Temple and Lehmann bounds for the field of a Gaussian charge in the s wave

In the continuum in three dimensions, H = −½∇² + V(r) in atomic units, with V(r) = −erf(0.1r)/r. Bound the lowest level E with ℓ = 0, using N-term polynomials in r times r e^(−0.175r) or in r² times r e^(−0.01r²) as reduced radial functions. Errors are relative to the binding energy.

Bounds are rounded outwards (lower ones down, upper ones up), and Temple's parameter ρ is rounded down. Errors and the gap come from the printed numbers.

Temple's bound, E ≥ ⟨H⟩ − σ²/(ρ − ⟨H⟩) with σ² = ⟨H²⟩ − ⟨H⟩², follows from (H − E)(H − ρ) ≥ 0. It needs a ρ above ⟨H⟩ and no higher than the rest of this sector's spectrum. Interval arithmetic shows V ≥ −0.029899 − 0.08295672 sech²(0.067r). That Pöschl–Teller potential, a constant plus ½[α²s(s − 1)/sinh²(αr) − α²b(b + 1) sech²(αr)] with α = 0.067, s = 1 and b = 5.6, adds ½[−α²(b − s − 2n)²] to that constant for n nodes. It therefore has its second level at −0.029899 + ½[−(0.067·2.6)²] ≈ −0.04507, so take ρ = −0.046. For reference, node counting gives −0.0772557234 < E < −0.0772557233. The tables give the N-term Ritz upper bound, that state's variance and Temple bound, and Lehmann's lower bound. Brackets give errors from the middle of the node count's interval.

For u = r e^(−0.175r), Hu/u = 0.175/r − 0.0153125 − erf(0.1r)/r. ⟨1/r⟩ = 7/40 = 0.175 and ⟨erf(0.1r)/r⟩ ≈ 0.0899816, so ⟨H⟩ ≈ −0.0746691. The square is 0.030625/r² − 0.005359375/r + 0.00023447265625 − 0.35 erf(0.1r)/r² + 0.030625 erf(0.1r)/r + erf²(0.1r)/r², so ⟨H²⟩ ≈ 0.0018758 − 0.0009379 + 0.0002345 − 0.0061091 + 0.0027557 + 0.0084061 ≈ 0.0062251 and σ² ≈ 0.0006496. Temple subtracts 0.0006496/0.02867 ≈ 0.02266.
With u normalized and ru added, the matrices of 1, H and H² are S ≈ [[1, 8.57143], [8.57143, 97.9592]], H ≈ [[−0.0746691, −0.641207], [−0.641207, −6.39363]] and G ≈ [[0.0062251, 0.0457985], [0.0457985, 0.457614]]. From the unrounded entries, Ritz's equation is λ² + 0.110905λ + 0.00270563 ≈ 0. Lehmann's bound, the best Temple bound in the span, is the root below ρ of det(G − ρH − λ(H − ρS)), here λ² − 0.277563λ − 0.0277746 ≈ 0.
N | Ritz | its σ² | its Temple bound | Lehmann
1 | −0.0746 (3.4%) | 0.000650 | −0.0974 (26%) | −0.0974 (26%)
2 | −0.0746 (3.4%) | 0.000630 | −0.0967 (25%) | −0.07810 (1.1%)
3 | −0.07654 (0.93%) | 0.0000735 | −0.0790 (2.3%) | −0.07750 (0.32%)
4 | −0.077162 (0.12%) | 0.0000398 | −0.0785 (1.6%) | −0.07750 (0.32%)
6 | −0.077206 (0.064%) | 0.0000326 | −0.07826 (1.3%) | −0.077332 (0.099%)
8 | −0.0772529 (0.0037%) | 6.95×10⁻⁷ | −0.077276 (0.026%) | −0.077269 (0.017%)
At N = 8 (1.0 s), the Ritz state's innermost 1% of probability carries 50% of σ², and its outermost 1% carries 22%.

For u = r e^(−0.01r²), Hu/u = 0.03 − 0.0002r² − erf(0.1r)/r. ⟨r²⟩ = 75 and ⟨erf(0.1r)/r⟩ ≈ 0.092131773, so ⟨H⟩ ≈ −0.077131773. The square is 0.0009 − 0.000012r² + 0.00000004r⁴ − 0.06 erf(0.1r)/r + 0.0004r erf(0.1r) + erf²(0.1r)/r², so ⟨H²⟩ ≈ 0.0009000000 − 0.0009000000 + 0.0003750000 − 0.0055279064 + 0.0024568473 + 0.0086538758 ≈ 0.0059578167 and σ² ≈ 8.506×10⁻⁶. Temple subtracts (8.506×10⁻⁶)/0.03113 ≈ 0.0002732.
Adding r²u gives S ≈ [[1, 75], [75, 9375]], H ≈ [[−0.0771318, −5.76712], [−5.76712, −587.863]] and G ≈ [[0.00595782, 0.445656], [0.445656, 40.1372]]. From the unrounded entries, Ritz's equation is λ² + 0.118908λ + 0.00322221 ≈ 0. Lehmann's is λ² + 0.102930λ + 0.00197785 ≈ 0.
N | Ritz | its σ² | its Temple bound | Lehmann
1 | −0.07713 (0.16%) | 8.51×10⁻⁶ | −0.07741 (0.20%) | −0.07741 (0.20%)
2 | −0.07713 (0.16%) | 8.18×10⁻⁶ | −0.07740 (0.19%) | −0.07737 (0.15%)
3 | −0.0772538 (0.0025%) | 2.29×10⁻⁷ | −0.0772612 (0.0071%) | −0.0772611 (0.0070%)
4 | −0.07725387 (0.0024%) | 2.17×10⁻⁷ | −0.0772609 (0.0067%) | −0.0772591 (0.0044%)
6 | −0.077255678 (0.000059%) | 7.22×10⁻⁹ | −0.07725591 (0.00024%) | −0.07725587 (0.00019%)
8 | −0.0772557218 (2.0×10⁻⁶%) | 3.08×10⁻¹⁰ | −0.0772557317 (0.000011%) | −0.0772557296 (8.1×10⁻⁶%)
At N = 8 (1.1 s), the Ritz state's innermost 1% of probability carries 5% of σ², and its outermost 1% carries 46%. The node count's ρ = −0.0449 would take Lehmann's bound to −0.0772557284 (6.5×10⁻⁶%).

With ρ = −0.046, the tables give at best −0.0772557296 ≤ E ≤ −0.0772557218, a gap of 0.000010%.